Bounds on the spin states of a ligand-centred triangle of ions of spin 3/2, 1/2 and 1/2

The cluster has seven orbitals and nine electrons, with model parameters in eV:
- ion A: orbitals d₁, d₂ and d₃ at ε = −3.8; U = 4, J = 0.8
- ions B and C: orbital d₁ at ε = 1; U = 4
- ligand L: orbitals x and y at ε = −8; U = 4, J = 0.8
Each atom has Σ εᵢnᵢ + U Σ nᵢ↑nᵢ↓, plus Kanamori's (U − 5J/2)nᵢnⱼ − 2J Sᵢ·Sⱼ + J(c†ᵢ↑c†ᵢ↓cⱼ↓cⱼ↑ + h.c.) for each pair of its orbitals. The hopping −t Σσ (c†ᵢσ cⱼσ + h.c.) has t = 1.2 for A(d₁)–L(x); t = −0.6 for B(d₁)–L(x) and C(d₁)–L(x); t = 1.04 for B(d₁)–L(y); t = −1.04 for C(d₁)–L(y).

E(S) is this finite model's lowest energy with total spin S, measured from −20.6 eV, the rounded minimum without hopping. Which spin is lowest, and how much of the Hilbert space does a proof need?

Bounds are rounded outwards (lower ones down, upper ones up, after a tiny safety margin that can shift even round values). Unless stated otherwise, differences and percentages come from the printed numbers.

Write n(s) for an atom with n electrons and spin s. The atomic multiplets used below are
- A: 2(1) at −6; 3(3/2) at −6.6; 3(1/2) at −4.2; 4(1) at −1.6
- B and C: 0(0) at 0; 1(1/2) at 1; 2(0) at 6
- L: 2(1) at −14.4; 2(0) at −12.8 and −11.2; 3(1/2) at −16; 4(0) at −16

Sort the states of spin S into classes by the multiplet on each atom, merging classes that differ by a symmetry of the bond pattern. If a state's parts have lengths xₖ, then ⟨H⟩ ≥ Σ fₖxₖ² − 2Σ τₖₗxₖxₗ, where fₖ is class k's atomic energy and τₖₗ, for l < k, is the norm of the hopping between two classes. So this comparison matrix's lowest eigenvalue bounds E(S) from below. H also conserves the parity of the electron count in each of {A(d₁), B(d₁), C(d₁), L(x), L(y)}, A(d₂) and A(d₃), so each parity sector can have its own matrix, and E(S) is at least the least of their bounds. Numerically a lowest state lies in (odd, odd, odd) for S = 1/2, 3/2 and 5/2. There the matrix has 27 classes for S = 1/2, 20 classes for S = 3/2 and five classes for S = 5/2, of which the table lists the main ones.

class | A B C L | f | τ to earlier rows, S = 1/2 | τ to earlier rows, S = 3/2 | τ to earlier rows, S = 5/2 | x² at the bound, S = 3/2 | true weight
1 | 3(3/2) 1(1/2) 1(1/2) 4(0) | 0 | – | – | – | 0.715 | 0.852
2 | 3(1/2) 1(1/2) 1(1/2) 4(0) | 2.4 | – | – | no such state | 0.016 | <10⁻⁵
3 | 3(3/2) 2(0) 0(0) 4(0) | 4 | no such state | – | no such state | 0.017 | 0.004
4 | 4(1) 1(1/2) 0(0) 4(0) | 4 | – | – | no such state | 0.013 | 0.001
5 | 3(3/2) 2(0) 1(1/2) 3(1/2) | 5 | 1.70 to 1 | 1.70 to 1, 1.70 to 3 | 1.70 to 1 | 0.132 | 0.093
6 | 4(1) 1(1/2) 1(1/2) 3(1/2) | 5 | 1.20 to 1, 1.20 to 2, 1.90 to 4 | 1.20 to 1, 1.20 to 2, 1.90 to 4 | 1.20 to 1 | 0.073 | 0.044
7 | 2(1) 2(0) 1(1/2) 4(0) | 5.6 | 1.39 to 5 | 1.39 to 5 | no such state | 0.008 | 0.0004
8 | 3(1/2) 2(0) 1(1/2) 3(1/2) | 7.4 | 1.70 to 2, 0.980 to 7 | 1.70 to 2, 0.980 to 7 | no such state | 0.003 | 0.00002
9 | 4(1) 2(0) 0(0) 3(1/2) | 9 | 1.20 to 4 | 1.20 to 3, 1.20 to 4 | no such state | 0.002 | 0.0003
10 | 3(3/2) 2(0) 2(0) 2(1) | 11.6 | 1.70 to 5 | 1.70 to 5 | 1.70 to 5 | 0.003 | <10⁻⁵
11 | 4(1) 2(0) 1(1/2) 2(1) | 11.6 | 0.693 to 5, 1.47 to 6, 1.20 to 8, 1.47 to 9 | 1.20 to 5, 1.47 to 6, 0.980 to 8, 1.47 to 9 | 1.20 to 5, 1.47 to 6 | 0.006 | 0.002
12 | 3(3/2) 2(0) 2(0) 2(0) | 13.2 | no such state | 1.70 to 5 | no such state | 0.002 | 0.002
13 | 4(1) 2(0) 1(1/2) 2(0) | 13.2 | 0.980 to 5, 1.47 to 6, 0.693 to 8, 0.849 to 9 | 0.980 to 5, 1.47 to 6, 0.693 to 8, 0.849 to 9 | no such state | 0.004 | 0.0007
14 | 4(1) 2(0) 1(1/2) 2(0) | 14.8 | 0.980 to 5, 1.34 to 6, 0.693 to 8, 0.849 to 9 | 0.980 to 5, 1.34 to 6, 0.693 to 8, 0.849 to 9 | no such state | 0.003 | 0.0002
the rest | … | … | … | … | … | 0.003 | 0.0004

With their entries unrounded, the whole matrices' lowest eigenvalues are at least −0.9788, −1.1124 and −0.8038. Next, keep all states below a cut in f. Alone they give an upper bound. Keeping their coupling to the rest, whose own block is replaced by floors from its comparison matrix, gives a lower bound. For S = 3/2 the cuts keep 2, 7, 50, 106 and 193 of 224 states. The last row is a verified diagonalization, and the others took 1.7 s in all.

method | E(1/2) | E(3/2) | E(5/2)
classes by charge alone | ≥ −1.2786 | ≥ −1.2911 | ≥ −0.8082
classes by multiplet | ≥ −1.0683 | ≥ −1.1775 | ≥ −0.8082
classes by multiplet and parity | ≥ −0.9788 | ≥ −1.1124 | ≥ −0.8038
cut at 1 eV | [−0.979, 0.001] | [−1.113, 0.001] | [−0.804, 0.001]
cut at 3 eV | [−0.979, 0.001] | [−1.113, 0.001] | [−0.804, 0.001]
cut at 6 eV | [−0.962, −0.766] | [−0.897, −0.769] | [−0.7940, −0.7516]
cut at 10 eV | [−0.8533, −0.7665] | [−0.8551, −0.7708] | [−0.7940, −0.7516]
cut at 16 eV | [−0.8239, −0.8229] | [−0.8311, −0.8299] | [−0.7940, −0.7939]
all states | [−0.82386, −0.82385] | [−0.83106, −0.83105] | [−0.79396, −0.79395]

For S = 3/2 the multiplet bound in the sector shown misses the last row's upper end by 0.28135 eV, or 34% of |E(3/2)|, which measures the gain from hopping. Making the true state's couplings between classes all negative accounts for 0.1% of the unrounded slack; that part is interference around loops of classes. The ground state is a quartet, and the doublet is 7.19 to 7.21 meV higher. Given its upper bound, the rows down to the cut at 16 eV already exclude the other spins shown.

With every hopping scaled, the bound by multiplet and parity and a numerical eigenvector give these brackets.

factor | E(1/2) | E(3/2) | E(5/2) | width/|E(3/2)|
0.25 | [−0.05444, −0.05385] | [−0.0551, −0.0538] | [−0.05377, −0.05371] | 2.4%
0.5 | [−0.2227, −0.2132] | [−0.233, −0.213] | [−0.21191, −0.21111] | 9.4%
1.5 | [−2.548, −1.771] | [−2.856, −1.804] | [−1.681, −1.645] | 58%
2 | [−4.940, −2.995] | [−5.169, −3.082] | [−2.753, −2.675] | 68%